The one-dimensional soft-Coulomb model of H₄

Four electrons on a continuous line repel by w(r) = 1/√(r² + 1), in atomic units. Fixed nuclei of charges 1, 1, 1 and 1 at x = −4.25, −2.75, 0.25 and 4.25 attract each with v(x) = −1/√((x + 4.25)² + 1) − 1/√((x + 2.75)² + 1) − 1/√((x − 0.25)² + 1) − 1/√((x − 4.25)² + 1). E is the lowest singlet, and E′ the second singlet. Nuclear repulsion is not included.

Bounds, including those on v and orbital energies, are rounded outwards (lower ones down, upper ones up). Gaps come from the printed numbers.

Cutting the line at ±19 with Neumann conditions can only lower E, and v ≥ −0.224 outside. With one, two, three or four electrons out there, their repulsion dropped and the rest bounded as below, the energy is at least −3.871 − 0.224 = −4.095, −3.004 − 2 × 0.224 = −3.452, −1.771 − 3 × 0.224 = −2.443 or −4 × 0.224 = −0.896. So a lower bound for |x| < 19 holds on the whole line, up to −4.095.

At the nuclei, v(−4.25) = −1 − 1/√3.25 − 1/√21.25 − 1/√73.25 = −1.888, v(−2.75) = −1/√3.25 − 1 − 1/√10 − 1/√50 = −2.012, v(0.25) = −1/√21.25 − 1/√10 − 1 − 1/√17 = −1.776 and v(4.25) = −1/√73.25 − 1/√50 − 1/√17 − 1 = −1.501. Inside the cuts, orbitals 1 to 5 have energies of at least −1.771, −1.483, −1.238, −1.114, −0.835. Dropping w gives E ≥ −2 × 1.771 − 2 × 1.483 = −6.508.

A preliminary trial state gives E ≤ −4.37. Bazley's inequality w ≥ P[P(w + c)⁻¹P]⁻¹P − c holds for any projection P and shift c > 0. If P keeps the orbital products with energy under the cutoff −4.37 + 6c, all others stay at or above −4.37, and a finite matrix gives the bound. Projected singly, the pairs in the orbitals (1,1,2,2), even or odd under exchange, would trade means for harmonic means:
pair | number | ⟨w⟩ | 1/⟨1/(w + 0.1)⟩ − 0.1
(1,1) even | 1 | 0.666 | 0.580
(1,2) odd | 3 | 0.420 − 0.089 ≈ 0.331 | 0.294
(1,2) even | 1 | 0.420 + 0.089 ≈ 0.509 | 0.401
(2,2) even | 1 | 0.547 | 0.414
First order is about −6.508 + 0.666 + 3 × 0.331 + 0.509 + 0.547 ≈ −3.793. The cutoff −3.77 keeps 591 singlets and gives −4.390. The best trial state's main configurations in the first eight orbitals have these uncertified weights.
orbitals | energy | in that matrix's lowest state | in the best trial state
(1,1,2,3) | −2 × 1.771 − 1.483 − 1.238 = −6.263 | 0.4821 | 0.4794
(1,1,2,4) | −2 × 1.771 − 1.483 − 1.114 = −6.139 | 0.2224 | 0.2210
(1,1,2,2) | −2 × 1.771 − 2 × 1.483 = −6.508 | 0.1056 | 0.1047
(1,2,3,4) | −1.771 − 1.483 − 1.238 − 1.114 = −5.606 | 0.0269 | 0.0273
(1,1,2,5) | −2 × 1.771 − 1.483 − 0.835 = −5.860 | 0.0257 | 0.0252
(1,2,2,3) | −1.771 − 2 × 1.483 − 1.238 = −5.975 | 0.0234 | 0.0224
(1,2,3,3) | −1.771 − 1.483 − 2 × 1.238 = −5.730 | 0.0149 | 0.0154
all others | – | 0.0990 | 0.1046

Rayleigh–Ritz with walls at ±19 gives upper bounds, and gaps are relative to w's effect, 2.12.
c | cutoff | Neumann states | lower | upper | gap | time
0.1 | −3.77 | 591 | −4.3897 | −4.3831 | 0.31% | 0.64 s
0.2 | −3.17 | 1434 | −4.3873 | −4.3840 | 0.16% | 2.3 s
So −4.3873 ≤ E ≤ −4.3840. Removing electrons in turn (the least spin is lowest, by Lieb–Mattis) leaves H₄⁺ in [−3.8692, −3.8676], costing 0.5148 to 0.5197, then H₄²⁺ in [−3.00395, −3.00393], costing 0.86365 to 0.86527, then H₄³⁺ in [−1.77082, −1.77081], costing 1.23311 to 1.23314.

The same method encloses the other state.
state | bound without w (inside the cuts) | main orbitals and weight | lower | upper | minus E
second singlet | −6.263 | (1,1,3,3), 21% | −4.1482 | −4.1436 | [0.2358, 0.2437]

Moving the four nuclei gives:
spacings | nuclear repulsion | that plus E | E′ − E
0.5, 2, 3 | 2.4043 | [−2.6678, −2.6609] | [0.2332, 0.2730]
1, 2.5, 3.5 | 1.9338 | [−2.7695, −2.7614] | [0.2501, 0.2712]
1.5, 3, 4 | 1.58866 | [−2.7987, −2.7953] | [0.2358, 0.2437]
2, 3.5, 4.5 | 1.3413 | [−2.7881, −2.7806] | [0.1699, 0.1856]
3, 4.5, 5.5 | 1.0204 | [−2.7245, −2.7215] | [0.0681, 0.0756]
So along this path the total has a local minimum between (1, 2.5, 3.5) and (2, 3.5, 4.5).